The one-dimensional exponential model of [He–H–H–H]³⁺

Two electrons on a continuous line repel by w(r) = exp(−r/3), in atomic units. Fixed nuclei of charges 2, 1, 1 and 1 at x = −3.75, 0.25, 1.75 and 3.75 attract each with v(x) = −2 exp(−|x + 3.75|/3) − exp(−|x − 0.25|/3) − exp(−|x − 1.75|/3) − exp(−|x − 3.75|/3). E is the lowest singlet, and E′ the lowest triplet. Nuclear repulsion is not included.

Bounds, including those on v and orbital energies, are rounded outwards (lower ones down, upper ones up). Gaps come from the printed numbers.

Cutting the line at ±9 with Neumann conditions can only lower E, and v ≥ −0.436 outside. With one or two electrons out there, their repulsion dropped and the rest bounded as below, the energy is at least −2.214 − 0.436 = −2.650 or −2 × 0.436 = −0.872. So a lower bound for |x| < 9 holds on the whole line, up to −2.650.

At the nuclei, v(−3.75) = −2 − exp(−4/3) − exp(−11/6) − exp(−2.5) = −2.506, v(0.25) = −2 exp(−4/3) − 1 − exp(−0.5) − exp(−7/6) = −2.445, v(1.75) = −2 exp(−11/6) − exp(−0.5) − 1 − exp(−2/3) = −2.440 and v(3.75) = −2 exp(−2.5) − exp(−7/6) − exp(−2/3) − 1 = −1.989. Inside the cuts, orbitals 1 to 5 have energies of at least −2.214, −2.028, −1.787, −1.481, −1.196. Dropping w gives E ≥ −2 × 2.214 = −4.428.

A preliminary trial state gives E ≤ −3.99. Bazley's inequality w ≥ P[P(w + c)⁻¹P]⁻¹P − c holds for any projection P and shift c > 0. If P keeps the orbital products with energy under the cutoff −3.99 + c, all others stay at or above −3.99, and a finite matrix gives the bound. For the orbitals (1,1) alone, ⟨w⟩ ≈ 0.645 would become 1/0.7656 − 0.7 ≈ 0.606 at c = 0.7. The cutoff −3.29 keeps nine singlets and gives −4.000. The final trial state's main configurations in the first eight orbitals have these uncertified weights.
orbitals | energy | in that matrix's lowest state | in the final trial state
(1,2) | −2.214 − 2.028 = −4.242 | 0.5226 | 0.5231
(1,1) | −2 × 2.214 = −4.428 | 0.2802 | 0.2794
(2,2) | −2 × 2.028 = −4.056 | 0.1012 | 0.1013
(1,3) | −2.214 − 1.787 = −4.001 | 0.0796 | 0.0797
(2,3) | −2.028 − 1.787 = −3.815 | 0.0128 | 0.0128
(1,4) | −2.214 − 1.481 = −3.695 | 0.0024 | 0.0024
(1,5) | −2.214 − 1.196 = −3.410 | 0.0006 | 0.0006
all others | – | 0.0006 | 0.0007

Rayleigh–Ritz with walls at ±9 gives upper bounds, and gaps are relative to w's effect, 0.428.
c | cutoff | Neumann states | lower | upper | gap | time
0.7 | −3.29 | 9 | −3.99987 | −3.99961 | 0.061% | 20 ms
1.5 | −2.49 | 22 | −3.999810 | −3.999776 | 0.0079% | 20 ms
3 | −0.99 | 62 | −3.999801 | −3.999786 | 0.0035% | 30 ms
So −3.999801 ≤ E ≤ −3.999786. Removing one electron leaves [He–H–H–H]⁴⁺ in [−2.21306, −2.21305], costing 1.786726 to 1.786751.

The same method encloses the other state.
state | bound without w (inside the cuts) | main orbitals and weight | lower | upper | minus E
lowest triplet | −4.242 | (1,2), 93% | −3.989975 | −3.989957 | [0.009811, 0.009844]

Moving the four nuclei gives:
spacings | nuclear repulsion | that plus E | E′ − E
3, 0.5, 1 | 3.9744 | [−1.03422, −1.03421] | [0.14782, 0.14784]
3.5, 1, 1.5 | 3.0974 | [−1.33980, −1.33979] | [0.04764, 0.04766]
4, 1.5, 2 | 2.4424748 | [−1.557327, −1.557311] | [0.009811, 0.009844]
4.5, 2, 2.5 | 1.9461 | [−1.71980, −1.71978] | [0.00187, 0.00189]
5.5, 3, 3.5 | 1.2679 | [−1.91474, −1.91473] | [0.00010, 0.00012]
The total falls at each step outwards.